Bose–Bose mixture on the chain of linked squares at filling 3/4 + 1/4

Each site of the infinite chain of linked squares (rings ABAB, each joined to the next by a link between A sites) holds any number of bosons a and b, with n = n_a + n_b. An A site (1/2 of all) has 2 ring bonds and 1 link bond, and a B site has 2 ring bonds.
H = −Σ_ring K_ij − ¼ Σ_link K_ij + Σ u_i, with K_ij = a_i†a_j + b_i†b_j + h.c. and u = 2n_a(n_a − 1) + 2n_b(n_b − 1) + 8n_a n_b.
Bound e, the lowest energy per site at mean density ⟨n_a⟩ = 3/4 and ⟨n_b⟩ = 1/4.

Bounds and percentage ranges are rounded outwards (lower ends down, upper ends up). Gaps and other percentages come from the printed numbers.

Anderson's bound writes H as a sum of overlapping cluster Hamiltonians h, each at least its lowest level. Single bonds need no chemical potential here. Each h conserves N = Σ n, so small N can be diagonalized (levels at or near the minimum are rounded down, to certified floors). For the tail of large N, h is bounded by a sum of one-site floors, since ±K_ij ≤ n_i + n_j, and minimizing over the composition gives u ≥ 2n² − 2n.
A ring bond, from A to B, has h = −K₁₂ + (4/9)u₁ + ½u₂. On |0, a²⟩, |a, a⟩, |a², 0⟩ it is [2, −√2, 0; −√2, 0, −√2; 0, −√2, 16/9]. For N = 0…2 the lowest levels, with their (N_a, N_b), are 0, −1 (1, 0), −1.2685 (2, 0). For whole n the floor is (8/9)n² − (17/9)n ≥ n − 20/9 on A and n² − 2n ≥ n − 2 on B, so h ≥ N − 38/9, which is at least −1.2223 from N = 3 on.
A link bond has h = −¼K₁₂ + (1/9)(u₁ + u₂). On |a, a⟩, |a², 0⟩ (symmetrized) it is [0, −1/2; −1/2, 4/9]. For N = 0…2 the lowest levels, with their (N_a, N_b), are 0, −0.25 (1, 0), −0.325 (2, 0). For whole n the floor is (2/9)n² − (17/36)n ≥ 0.2n − 41/90 on each end, so h ≥ 0.2N − 41/45, which is at least −0.3112 from N = 3 on.
So e ≥ −1.2685 + 1/4 × (−0.325) ≥ −1.350.

For the star of bonds around an A site, let h be 0.93u − 0.65n at the centre, plus the mean of 0.82u − 0.38n − 1.76K over its 2 ring neighbours, plus 0.01u + 0.06n − 0.125K for its link neighbour. For N = 0…7 the lowest levels, with their (N_a, N_b), are 0, −1.691 (1, 0), −2.583 (2, 0), −2.947 (3, 0), −2.9496 (4, 0), −2.906 (5, 0), −2.82 (6, 0), −2.693 (7, 0), and none is below −2.526 from there to N = 14. For whole n the floor is 1.86n² − 4.395n ≥ 0.4n − 2.935 on the centre, 0.82n² − 1.89n ≥ 0.4n − 1.47 on each of 2 tips and 0.02n² − 0.085n ≥ 0.4n − 2.94 on one tip, so h ≥ 0.4N − 8.815, which is at least −2.815 from N = 15 on.
For the star of bonds around a B site, let h be 0.18u − 0.22n at the centre, plus the mean of 0.06u − 0.01n − 0.24K over its 2 ring neighbours. For N = 0…7 the lowest levels, with their (N_a, N_b), are 0, −0.313 (1, 0), −0.429 (2, 0), −0.4848 (3, 0), −0.48 (4, 0), −0.418 (5, 0), −0.3 (6, 0), −0.125 (7, 0). For whole n the floor is 0.36n² − 0.82n ≥ 0.2n − 0.66 on the centre and 0.06n² − 0.185n ≥ 0.2n − 0.615 on each of 2 tips, so h ≥ 0.2N − 1.89, which is at least −0.29 from N = 8 on.
The stars add up to H with u replaced by u − 0.6n, so e ≥ 0.6 + 1/2 × (−2.9496) + 1/2 × (−0.4848) ≥ −1.118.

Trial states bound e from above. The best Gutzwiller product of one-site states that was found without phase separation has probabilities P(0), P(1), … ≈ 0.179, 0.642, 0.169, 0.010, <0.001, … with |⟨a⟩| = 0.76 and |⟨b⟩| = 0.39 on A, and 0.179, 0.659, 0.154, 0.008, <0.001, … with |⟨a⟩| = 0.74 and |⟨b⟩| = 0.39 on B. From its unrounded amplitudes, on-site energy 0.86421 and hopping −1.52317 give e ≤ −0.658. Products of clusters of 2 sites, holding 1/2 of the ring bonds, give −0.733. Matrix-product states of bond dimension 2, 4 and 8 give −0.781, −0.962 and −0.987. Separating the species, each at density 1, in a matrix-product state, gives 3/4 × (−1.025) + 1/4 × (−1.025), or e ≤ −1.025.

In the table, a cluster's bonds first have equal weights within a class, each with its share of its ends. Then each u, n_a, n_b and bond gets its own weight. The chemical potential is optimized for every entry. Sectors up to the listed N (lower for a row's smaller clusters) are certified one by one, on symmetric states, which hold the lowest level by Perron–Frobenius. A double star is a bond and every bond that touches it. 'With all neighbours' adds every adjacent site, and all bonds among them. An asterisk means that the tail's floor is reached, so a higher N could do better. Gaps from the reweighted bounds to −1.025 are relative to T = 1.74, the size of the hopping energy in the phase-separated state.
clusters | sites | N ≤ | states in the largest sector | e ≥ (equal) | e ≥ (reweighted) | gap | seconds
bonds | 2, 2 | 18 | 100 | −1.350 | −1.349 | 19% | 2
pairs of adjacent bonds of one class + link bonds | 3, 3, 2 | 6 | 52 | −1.190 | −1.176 | 8.7% | 0.7
stars | 4, 3 | 16 | 13925 | −1.142 | −1.117* | 5.3% | 46
4-rings + link bonds | 4, 2 | 8 | 349 | −1.115 | −1.114 | 5.1% | 1
double stars | 5, 6 | 11 | 17228 | −1.102* | −1.073* | 2.8% | 26
bonds with all neighbours | 5, 6 | 11 | 17228 | −1.086* | −1.063* | 2.2% | 21

For the bonds with all neighbours, leaving the weights of n, of u or of the bonds unoptimized gives −1.072, −1.084 or −1.082. With all weights free, also making equivalent sites agree on every P(n) up to n = 4 gives −1.054. Thus −1.054 ≤ e ≤ −1.025, and the Gutzwiller bound is too high by 21% to 23% of T.

With the hopping scaled by s, using reweighted 4-rings + link bonds:
s | e ≥ | Gutzwiller e ≤
1/4 | −0.077 | 0.000
1/2 | −0.315 | −0.049
3/4 | −0.681 | −0.306
5/4 | −1.580 | −1.059
3/2 | −2.064 | −1.488
2 | −3.061 | −2.400
As e is concave in s, the true hopping energy at s = 1 is at least (−3.061 + 1.025)/1 = −2.036 and at most (−1.025 + 0.315)/0.5 = −1.42.